Rotational levels of ⁷Li¹¹B⁻ up to J = 32

For the ⁴Σ⁻ state of ⁷Li¹¹B⁻, with electron spin ignored, let ρ = r/(2.103 Å) > 0 be the scaled bond length and z = 1 − 1/ρ. At rotational quantum number J, in cm⁻¹,

H_J = 0.8895(−d²/dρ² + J(J + 1)/ρ²) + V, V = 70000z² − 60000z³ − 102000z⁴ + 31000z⁵ + 470000z⁶.

The constant B = 0.8895 belongs to the reduced mass 4.2852 u. V was fitted to B3LYP/def2-TZVPPD energies from 1.75 to 2.83 Å (rms error 2 cm⁻¹ about its unrounded minimum) and made to keep a single well outside that range; the rounded numbers define H_J.

Bound the lowest eigenvalue E(J) for J ≤ 32, and the rotational constant B₀ = 0.8895⟨1/ρ²⟩ of the J = 0 state. All claims are about this model, not about experiment.

Bounds, including the coefficients of linear ones, the range of B₀'s percentage change and any figure marked "at least", are rounded outwards (lower ones down, upper ones up). Gaps and percentages come from the printed numbers.

By Sturm's theorem V ≥ 43670z² − 0.02 for all z < 1. The right side is Kratzer's potential, 43670/ρ² − 87340/ρ + 43669.98. Its 1/ρ² term joins the centrifugal one, leaving a Coulomb problem at any J. With g = 43670/0.8895 = 49094.9972 and n = ½ + √(g + (J + ½)²),

E(J) ≥ 43670·(1 − g/n²) − 0.02.

At J = 0, n = 222.074473 and E ≥ 196.6; at J = 32, n = 224.444741 and E ≥ 1109.9. The curve 43500z², also under V and with its own g = 48903.8786, gives a lower bound β on the next level when n is raised by 1.

Trial functions ρ^p exp(−bρ) have rational moments. For J = 0 take p = 278.6 and b = 277, so that (557.2 − k)⟨zᵏ⁺¹⟩ = (3.2 − 2k)⟨zᵏ⟩ + k⟨zᵏ⁻¹⟩ and ⟨z⟩ = 0.00574, ⟨z²⟩ = 0.00181030, ⟨z³⟩ = 1.808×10⁻⁵, ⟨z⁴⟩ = 9.71×10⁻⁶, ⟨z⁵⟩ = 4.65×10⁻⁸ and ⟨z⁶⟩ = 8.73×10⁻⁸. The kinetic energy is 0.8895·277²/556.2 = 122.708 and ⟨V⟩ = 126.721 − 1.085 − 0.990 + 0.001 + 0.041. The sum ε, rounded up below, is an upper bound, and with the variance σ² Temple's lower bound is ε − σ²/(β − ε).

J | Kratzer's bound | p | b | ε | σ² | β | Temple's bound
0 | 196.6 | 278.6 | 277 | 247.40 | 121 | 584.3 | 247.03
8 | 260.1 | 277.9 | 276 | 310.75 | 123 | 647 | 310.37
16 | 435.6 | 277.6 | 275 | 486.09 | 124 | 820.1 | 485.71
24 | 720.3 | 276.8 | 273 | 771.68 | 128 | 1101 | 771.28
32 | 1109.9 | 275.4 | 270 | 1164.64 | 134 | 1485.4 | 1164.21

At J = 32 the gap between the bounds, relative to the rotational energy 917.2, is 6.0% with Kratzer's curve (200 ms) and 0.047% with Temple's (50 ms, given β). Mixing in the powers ρ^(p−2) to ρ^(p+2) gives [1164.53992, 1164.54033], or 4.5×10⁻⁵% (4 ms, given β, p and b), and with ρ^(p−4) to ρ^(p+4) the gap is 1.1×10⁻⁷% (6 ms). Those nine functions give 247.313120 ≤ E(0) ≤ 247.313121, 310.659203 ≤ E(8) ≤ 310.659204, 485.999629 ≤ E(16) ≤ 485.999631, 771.582826 ≤ E(24) ≤ 771.582828 and 1164.540269 ≤ E(32) ≤ 1164.540270.

H_J is linear in λ = J(J + 1), so E is a minimum of linear functions and concave in λ. It lies above the chord from λ = 0 to 1056, and below the line given by the J = 0 trial function, whose ⟨1/ρ²⟩ is 554²/(557.2·556.2). For all 33 values of J at once,

247.313 + 0.868586λ ≤ E(J) ≤ 247.4 + 0.880894λ.

At J = 16 (λ = 272) this reads 483.568392 ≤ E ≤ 487.003168. The chord loses 2.4 there, against 50 for Kratzer's curve.

B₀ is the slope at λ = 0, so it lies between the slopes of the chords on either side. The operator is just as well defined for the unphysical λ = ±¼. Thirteen functions give E ≥ 247.09296284 at λ = −¼, E ≤ 247.31312077 at 0 and E ≥ 247.53327726 at ¼, so 0.8806259 ≤ B₀ ≤ 0.8806318. Zero-point motion thus changes the rotational constant of ⁷Li¹¹B⁻ by −0.9977% to −0.9969%. Dunham's first-order estimate, with ω = 2√(0.8895·70000) and a₁ = −60000/70000 − 2, is B + 3B²(1 + a₁)/ω = 0.8806670, too high by at least 3.5×10⁻⁵.

Concavity also makes the rigid rotor E(0) + B₀λ an upper bound. Its certified excess, beside the usual centrifugal estimate (0.8895²/70000)λ², is:

J | excess | estimate
8 | [0.05898, 0.05941] | 0.058595
16 | [0.8437, 0.8454] | 0.83624
24 | [4.1058, 4.1094] | 4.0691
32 | [12.7138, 12.7201] | 12.604

At J = 32 the estimate is too low by at least 0.10.

Gaps and ratios use the printed bounds unless stated. Intermediate decimals and uncertified values are each rounded from full precision.